Weighted cluster bounds for the ionic t–V model on the chain at n = 3/4

Spinless fermions move on an infinite one-dimensional lattice with sites A and B in each cell. Each cell's bonds, with the far end's cell offset in brackets, are A–B, B–A(1). Each site has two bonds.

  H = Σ_bonds [−t T_ij + V n_i n_j] + Σ_sites ε n_i,

with T_ij = c†_i c_j + h.c. and n_i = c†_i c_i. Here t = 1 and V = −1; ε = 0.25 on A; ε = −0.25 on B. There are n = 3/4 fermions per site, or 3/2 per cell, and e is the ground-state energy per site. How well do clusters of 2 to 14 sites bound e from below?

Bounds are rounded outwards (lower ones down, upper ones up), and levels are rounded down unless marked “about”. Unless stated otherwise, gaps and percentages come from the printed numbers.

Single bonds. Sharing each site's terms equally among its bonds writes H as a sum of two-site operators h.
  2 per cell (1 = A, 2 = B): h = −T_12 − n_1 n_2 + 0.125 n_1 − 0.125 n_2. With N = 0 to 2 fermions the lowest levels are 0, −0.125√65 ≥ −1.0078 and −1.
A bond holds N = 3/2 on average, and the cheapest mixture has N = 1 and 2, with weights 1/2 and 1/2, so e ≥ 1/2 × (−1.0078) + 1/2 × (−1) = −1.0039.

Upper bounds come from trial states. Uncorrelated sites, filled at random so as to minimize just the on-site terms, have energy −0.5625. A Hartree–Fock state with about equal densities on equivalent sites gives e ≤ −0.96611. Matrix-product states of bond dimension 16 and 40 give e ≤ −0.97033 and −0.97035. A gap is the distance from a lower bound to −0.97035, relative to the energy −0.5625 + 0.97035 = 0.40785 gained over the uncorrelated sites.

Anderson's clusters. Averaging a ground state over the lattice's symmetries keeps its energy and gives equivalent terms equal means. So if a cluster operator h has the same total coefficient, for each type of term, as one cell of H − μ Σ n_i, then 2e − 1.5μ = ⟨h⟩, which is at least the lowest level λ of h over all sectors of particle number. Each bound has its own best μ, and a cluster's means refer to a mixture of the lowest states of h with the right density. The table gives the lower bound on e when each total is shared equally, and when the shares are optimized. Sites are named by position, so B1 is site B of cell 1.
row | sites | bonds | largest sector | equal weights | optimized | gap | seconds
(a) | A0 B0 A1 | 2 | 3 | −1.00390 | −1.00390 | 8.2% | <0.1
(b) | A0 B0 A1 B1 | 3 | 6 | −1.00581 | −1.00390 | 8.2% | <0.1
(c) | A0 B0 A1 B1 A2 | 4 | 10 | −0.98725 | −0.98429 | 3.4% | <0.1
(d) | A0 B0 A1 B1 A2 B2 | 5 | 20 | −0.98571 | −0.97988 | 2.3% | <0.1
(e) | A0 B0 A1 B1 A2 B2 A3 | 6 | 35 | −0.98759 | −0.97859 | 2.0% | <0.1
(f) | A0 B0 A1 B1 A2 B2 A3 B3 | 7 | 70 | −0.98797 | −0.97858 | 2.0% | 0.2
(g) | A0 B0 A1 B1 A2 B2 A3 B3 A4 | 8 | 126 | −0.98421 | −0.97548 | 1.3% | 0.2
(h) | A0 B0 A1 B1 A2 B2 A3 B3 A4 B4 | 9 | 252 | −0.98156 | −0.97439 | 0.99% | 0.5
(i) | A0 B0 A1 B1 A2 B2 A3 B3 A4 B4 A5 B5 | 11 | 924 | −0.98208 | −0.97400 | 0.89% | 2
(j) | A0 B0 A1 B1 A2 B2 A3 B3 A4 B4 A5 B5 A6 B6 | 13 | 3432 | −0.97894 | −0.97257 | 0.54% | 10
With equal weights (b), (e), (f) and (i) each lose to some smaller cluster. Optimized, (e) with 7 sites beats every equal-weight row.

Number the sites as listed, from 1. Row (c) has bonds 12 23 34 45. Its optimized weights, at μ = −0.37, round to
  h = −0.79(T_12 + T_45)/2 − 1.21(T_23 + T_34)/2 − 0.79(n_1 n_2 + n_4 n_5)/2 − 1.21(n_2 n_3 + n_3 n_4)/2 + 0.29(n_1 + n_5)/2 + 0.33 n_3 + 0.12(n_2 + n_4)/2.
With 0, 1, 2, … fermions the lowest levels are about 0.00, −0.77, −1.24, −1.412, −1.414, −1.26. The proved minimum gives e ≥ [−1.41407 − 0.37 × 1.5]/2 ≥ −0.98454. A separate certificate, not shown, has less rounded coefficients, and its own minimum over all particle numbers gives −0.98429.

Row (d) has bonds 12 23 34 45 56. Its optimized weights, at μ = −0.31, round to
  h = −0.28 T_12 − 0.47 T_23 − 0.57 T_34 − 0.47 T_45 − 0.21 T_56 − 0.29 n_1 n_2 − 0.45 n_2 n_3 − 0.57 n_3 n_4 − 0.46 n_4 n_5 − 0.23 n_5 n_6 + 0.1 n_1 + 0.27 n_3 + 0.19 n_5 + 0.01 n_2 + 0.02 n_4 + 0.03 n_6.
The levels are about 0.00, −0.73, −1.18, −1.40, −1.494, −1.496, −1.38. The proved minimum gives e ≥ [−1.49577 − 0.31 × 1.5]/2 ≥ −0.98039. A separate certificate with less rounded coefficients gives −0.97988.

Row (g) has bonds 12 23 34 45 56 67 78 89. In its certificate, at μ = −0.35, h is the sum over rows of the coefficient times the average of the operators.
operators | equal share | mean at equal shares (uncertified) | optimized coefficient, rounded
T_ij, total −2:
  T_12, T_89 | 1/4 | 0.63 | −0.2
  T_23, T_78 | 1/4 | 0.44 | −0.38
  T_34, T_67 | 1/4 | 0.34 | −0.65
  T_45, T_56 | 1/4 | 0.31 | −0.77
n_i n_j, total −2:
  n_1 n_2, n_8 n_9 | 1/4 | 0.33 | −0.21
  n_2 n_3, n_7 n_8 | 1/4 | 0.54 | −0.39
  n_3 n_4, n_6 n_7 | 1/4 | 0.63 | −0.65
  n_4 n_5, n_5 n_6 | 1/4 | 0.67 | −0.75
n_i on A, total 0.6:
  n_1, n_9 | 2/5 | 0.58 | 0.09
  n_3, n_7 | 2/5 | 0.78 | 0.31
  n_5 | 1/5 | 0.82 | 0.2
n_i on B, total 0.1:
  n_2, n_8 | 1/2 | 0.75 | 0.06
  n_4, n_6 | 1/2 | 0.84 | 0.04
The levels are about 0.00, −0.54, −0.92, −1.15, −1.30, −1.392, −1.426, −1.426, −1.394, −1.30. The proved minimum gives e ≥ [−1.42607 − 0.35 × 1.5]/2 ≥ −0.97554. A separate certificate with less rounded coefficients gives −0.97548. Equal weights let ⟨n_4 n_5⟩ exceed ⟨n_1 n_2⟩ by 0.34, and the optimum brings both to about 0.52.

Reweighting (g) gains 0.00873, or 63% of its gap at equal weights. By the unrounded bounds of separate runs, reweighting only T_ij gives 81% of that gain, only n_i n_j gives 71% and only n_i gives 66%. Reweighting all but T_ij gives 85%, all but n_i n_j gives 97% and all but n_i gives 99%.

The gap 0.00513 of (g) splits among the terms of H by the difference of their uncertified means:
term | coefficient per site | mean in the bound | in the best trial state | part of the gap
T_ij | −1 | 0.44909 | 0.44102 | 0.00807
n_i n_j | −1 | 0.51872 | 0.52137 | −0.00265
n_i on A | 0.125 | 0.71934 | 0.71809 | −0.00016
n_i on B | −0.125 | 0.78066 | 0.78191 | −0.00016
These approximate parts add up to 0.00510.

Result: −0.97257 ≤ e ≤ −0.97035, a gap of 0.54%. The lower bound comes from row (j), by a separate certificate that is not shown. The best mean-field energy found, −0.96611, is too high by 0.00424 to 0.00646.